Three-index conditions on a few orbitals: HAsN, (7e, 6o)

The model geometry is Cs, with these bond lengths in Å: As–N 1.70; As–H 1.55. Angle: H–As–N 96°. H is the Coulomb Hamiltonian of 7 electrons in the 6 natural orbitals of a ²A′ CASSCF/cc-pVDZ solution, with 17 inner orbitals (13 a′, 4 a″) kept full. This finite model is defined by its integrals in double precision, and its lower bounds say nothing about the continuum.

Orbitals (Cs labels; main atomic weights):
1 (a′): mixed; As 4s 56%, As 4p 20%
2 (a′): σ(As–H); As 4p 52%, H 1s 41%
3 (a″): π(As–N); N 2p 52%, As 4p 47%
4 (a′): N 2p
5 (a″): π*(As–N); As 4p 52%, N 2p 48%
6 (a′): σ*(As–H); As 4p 46%, H 1s 43%

The determinant Φ with occupations |222100⟩ and unpaired spins up lies at −2289.0940 hartree. E is H's lowest doublet eigenvalue, in millihartree (mEh) from there, and −E will be called the correlation energy. On which orbitals must T1 and T2′ be imposed to mend the DQG lower bound?

Energy bounds are rounded outwards (lower ones down, upper ones up). The gaps and percentages that follow come from the printed numbers.

⟨H⟩ is linear in the one- and two-electron density matrices (the moments), so its minimum under conditions that every state obeys is a lower bound, here certified in interval arithmetic. The minimizing moments are called the optimum. With annihilators a, occupations n = a†a and their total N, ⟨B†B⟩ ≥ 0 for any linear combination B of monomials aa (D), a†a† (Q) or a†a (G). For aaa (T1) or a†aa (T2), the three-electron terms cancel in ⟨B†B + BB†⟩ ≥ 0. T2′ is ⟨B†B + CC†⟩ ≥ 0, where C is of type a†aa and B adds single annihilators to it. With S_z = S = 1/2, the sum rules are ⟨X(N↑ − 4)⟩ = ⟨X(N↓ − 3)⟩ = ⟨XS₊⟩ = 0 for X = 1 or a†a.

Full CI (108 ²A′ functions) gives a state Ψ with the leading weights |222100⟩ 0.873, |220120⟩ 0.072, |221110⟩ 0.024, |202102⟩ 0.0092, |212101⟩ 0.0048, |211210⟩ 0.0046 and occupations 1.993, 1.962, 1.818, 1.005, 0.186, 0.035. Ψ proves E ≤ −75.4403 and is numerically exact, so a lower bound's gap to that is its own slack. DQG gives E ≥ −81.12 in 0.2 s, a gap of 5.6797 mEh, or 7.5% of the correlation energy.

Restricted to k orbitals, T1 and T2′ are matrices with one row for each operator, or C(2k,3) + 2k C(2k,2) + 2k rows. The DQG optimum, with (uncertified) occupations 1.988, 1.956, 1.816, 1.005, 0.194, 0.041, violates them by over 10⁻⁵ on 5 of the 15 pairs, 20 of the 20 triples and 15 of the 15 quadruples of orbitals. An eigenvalue is the least value of a condition's mean square over B with coefficients of norm 1. Each line below adds the conditions on one of the most violated sets to DQG, or on all sets of a size at once, as separate matrices.
orbitals | rows | lowest eigenvalue | E ≥ | DQG gap closed
{2,4} | 32 | −0.0013 | −81.11 | 0.2%
{4,6} | 32 | −0.00066 | −81.12 | 0%
{2,4,6} | 116 | −0.0041 | −80.69 | 7.6%
{1,2,6} | 116 | −0.0032 | −80.71 | 7.2%
{1,2,4} | 116 | −0.0031 | −80.95 | 3.0%
{2,3,4,6} | 288 | −0.0078 | −80.48 | 11%
{1,2,4,6} | 288 | −0.0073 | −79.01 | 37%
{3,4,5,6} | 288 | −0.0068 | −80.87 | 4.4%
{2,3,5,6} | 288 | −0.0064 | −80.85 | 4.8%
all pairs | 480 | – | −81.10 | 0.4%
all triples | 2320 | – | −80.08 | 18%
all quadruples | 4320 | – | −78.55 | 45%

Now grow the best of those quadruples, 1 [mixed], 2 [σ(As–H)], 4 [N 2p] and 6 [σ*(As–H)], by adding each time the orbital that exposes the lowest eigenvalue. The DQG optimum violates T1 on the set. For B = a₆↓a₂↓a₁↑ (braces are anticommutators), {B†, B} = n₁↑n₂↓n₆↓ + (1−n₁↑)(1−n₂↓)(1−n₆↓) = 1 − n₁↑ − n₂↓ − n₆↓ + n₁↑n₂↓ + n₁↑n₆↓ + n₂↓n₆↓ has the mean 0.001 in Ψ, but −0.003 in that optimum.
The DQG optimum violates T2′ on the set. For B = a†₄↓a₆↑a₂↑, {B†, B} = n₂↑(1−n₄↓)n₆↑ + (1−n₂↑)n₄↓(1−n₆↑) = n₄↓ − n₂↑n₄↓ + n₂↑n₆↑ − n₄↓n₆↑ has the mean 0.0040 in Ψ, but −0.0016 in that optimum. With 288 rows on {1,2,4,6} (0.3 s), E ≥ −79.01: 37% of the DQG gap is closed.

Adding orbital 3 or 5 would expose an eigenvalue of −0.0051 or −0.0023, so 3 [π(As–N)] is next. The previous optimum violates T1 on the enlarged set. Take B₁ = a₄↓a₃↑a₂↑, B₂ = a₆↑a₄↑a₃↓, B₃ = a₆↑a₃↑a₂↓ and B₄ = a₆↑a₃↓a₂↑, with {B₁†, B₂} = 0.
rounded mean of | Ψ | optimum
{B₁†, B₁} = n₂↑n₃↑n₄↓ + (1−n₂↑)(1−n₃↑)(1−n₄↓) = 1 − n₂↑ − n₃↑ − n₄↓ + n₂↑n₃↑ + n₂↑n₄↓ + n₃↑n₄↓ | 0.02249 | 0.02737
{B₂†, B₂} = n₃↓n₄↑n₆↑ + (1−n₃↓)(1−n₄↑)(1−n₆↑) | 0.02854 | 0.02141
{B₃†, B₃} = n₂↓n₃↑n₆↑ + (1−n₂↓)(1−n₃↑)(1−n₆↑) | 0.00646 | 0.00787
{B₄†, B₄} = n₂↑n₃↓n₆↑ + (1−n₂↑)(1−n₃↓)(1−n₆↑) | 0.00626 | 0.00379
{B₁†, B₃} = [n₃↑ + (1−n₃↑)]a†₂↑a†₄↓a₆↑a₂↓ = a†₂↑a†₄↓a₆↑a₂↓ | 0.00068 | 0.00146
{B₁†, B₄} = [n₂↑ + (1−n₂↑)]a†₃↑a†₄↓a₆↑a₃↓ = a†₃↑a†₄↓a₆↑a₃↓ | −0.00341 | −0.00554
{B₂†, B₃} = [n₆↑ + (1−n₆↑)]a†₃↓a†₄↑a₃↑a₂↓ = a†₃↓a†₄↑a₃↑a₂↓ | 0.00713 | 0.00899
{B₂†, B₄} = −[n₃↓n₆↑ − (1−n₃↓)(1−n₆↑)]a†₄↑a₂↑ = (1 − n₃↓ − n₆↑)a†₄↑a₂↑ | −0.00701 | −0.00649
{B₃†, B₄} = [n₆↑ + (1−n₆↑)]a†₂↓a†₃↑a₃↓a₂↑ = a†₂↓a†₃↑a₃↓a₂↑ | −0.00107 | −0.00079
For B = B₁ + 2B₂ − 2B₃ + 4B₄, the last column gives ⟨B†B + BB†⟩ = 0.02737 + 4×0.02141 + 4×0.00787 + 16×0.00379 − 4×0.00146 − 8×0.00554 − 8×0.00899 − 16×0.00649 + 16×0.00079 = −0.00815, against 0.08057 in Ψ.
The previous optimum violates T2′ on the enlarged set. Take B₁ = a†₆↑a₄↓a₂↓, B₂ = a†₃↑a₃↓a₂↓ and B₃ = a†₃↑a₄↓a₃↓.
rounded mean of | Ψ | optimum
{B₁†, B₁} = n₂↓n₄↓(1−n₆↑) + (1−n₂↓)(1−n₄↓)n₆↑ = n₆↑ + n₂↓n₄↓ − n₂↓n₆↑ − n₄↓n₆↑ | 0.02869 | 0.02705
{B₂†, B₂} = n₂↓(1−n₃↑)n₃↓ + (1−n₂↓)n₃↑(1−n₃↓) | 0.00771 | 0.01061
{B₃†, B₃} = (1−n₃↑)n₃↓n₄↓ + n₃↑(1−n₃↓)(1−n₄↓) | 0.00909 | 0.00732
{B₁†, B₂} = [n₂↓ + (1−n₂↓)]a†₃↑a†₄↓a₆↑a₃↓ = a†₃↑a†₄↓a₆↑a₃↓ | −0.00341 | −0.00554
{B₁†, B₃} = −[n₄↓ + (1−n₄↓)]a†₂↓a†₃↑a₆↑a₃↓ = −a†₂↓a†₃↑a₆↑a₃↓ | −0.00054 | 0.00181
{B₂†, B₃} = −[(1−n₃↑)n₃↓ − n₃↑(1−n₃↓)]a†₂↓a₄↓ = (n₃↑ − n₃↓)a†₂↓a₄↓ | 0.00612 | 0.00847
For B = B₁ + 3B₂ − 3B₃, the last column gives ⟨B†B + BB†⟩ = 0.02705 + 9×0.01061 + 9×0.00732 − 6×0.00554 − 6×0.00181 − 18×0.00847 = −0.00814, against 0.05251 in Ψ. With 580 rows on {1,2,3,4,6} (0.6 s), E ≥ −78.59: 45% of the DQG gap is closed.

Orbital 5 [π*(As–N)] comes last. The previous optimum violates T1 on the enlarged set. Take B₁ = a₅↓a₁↓a₁↑ and B₂ = a₅↓a₃↓a₃↑.
rounded mean of | Ψ | optimum
{B₁†, B₁} = n₁↑n₁↓n₅↓ + (1−n₁↑)(1−n₁↓)(1−n₅↓) = 1 − n₁↑ − n₁↓ − n₅↓ + n₁↑n₁↓ + n₁↑n₅↓ + n₁↓n₅↓ | 0.0818 | 0.0821
{B₂†, B₂} = n₃↑n₃↓n₅↓ + (1−n₃↑)(1−n₃↓)(1−n₅↓) | 0.0020 | 0.0009
{B₁†, B₂} = [n₅↓ + (1−n₅↓)]a†₁↑a†₁↓a₃↓a₃↑ = a†₁↑a†₁↓a₃↓a₃↑ | 0.0115 | 0.0134
In the last column the cross term's size exceeds the Cauchy–Schwarz limit √(0.0821×0.0009) = 0.0086. For B = B₁ − 5B₂, ⟨B†B + BB†⟩ = 0.0821 + 25×0.0009 − 10×0.0134 = −0.0294, against 0.0168 in Ψ.
The previous optimum violates T2′ on the enlarged set. Take B₁ = a†₄↑a₅↓a₄↓, B₂ = a†₆↑a₅↓a₂↓ and B₃ = a†₅↑a₅↓a₃↓.
rounded mean of | Ψ | optimum
{B₁†, B₁} = (1−n₄↑)n₄↓n₅↓ + n₄↑(1−n₄↓)(1−n₅↓) = n₄↑ − n₄↑n₄↓ − n₄↑n₅↓ + n₄↓n₅↓ | 0.8898 | 0.8880
{B₂†, B₂} = n₂↓n₅↓(1−n₆↑) + (1−n₂↓)(1−n₅↓)n₆↑ | 0.0931 | 0.0893
{B₃†, B₃} = n₃↓(1−n₅↑)n₅↓ + (1−n₃↓)n₅↑(1−n₅↓) | 0.0172 | 0.0161
{B₁†, B₂} = −[n₅↓ + (1−n₅↓)]a†₄↓a†₆↑a₄↑a₂↓ = −a†₄↓a†₆↑a₄↑a₂↓ | −0.0587 | −0.0653
{B₁†, B₃} = −[n₅↓ + (1−n₅↓)]a†₄↓a†₅↑a₄↑a₃↓ = −a†₄↓a†₅↑a₄↑a₃↓ | 0.1192 | 0.1208
{B₂†, B₃} = −[n₅↓ + (1−n₅↓)]a†₂↓a†₅↑a₆↑a₃↓ = −a†₂↓a†₅↑a₆↑a₃↓ | −0.0117 | −0.0179
For B = B₁ − B₂ − 7B₃, the last column gives ⟨B†B + BB†⟩ = 0.8880 + 0.0893 + 49×0.0161 + 2×0.0653 − 14×0.1208 − 14×0.0179 = −0.0450, against 0.1105 in Ψ. With 1,024 rows on {1,2,3,4,5,6} (1.7 s), E ≥ −75.5944: 97% of the DQG gap is closed, and 0.1541 mEh (0.20% of the correlation energy) is left.

Leaving one orbital out loses part of the full gain, from DQG to T1 and T2′ on all orbitals:
orbital | occupation in Ψ | E ≥ | share of the full gain lost
1 [mixed] | 1.993 | −78.43 | 51%
2 [σ(As–H)] | 1.962 | −79.52 | 71%
3 [π(As–N)] | 1.818 | −78.61 | 55%
4 [N 2p] | 1.005 | −79.42 | 69%
5 [π*(As–N)] | 0.186 | −78.59 | 54%
6 [σ*(As–H)] | 0.035 | −79.61 | 73%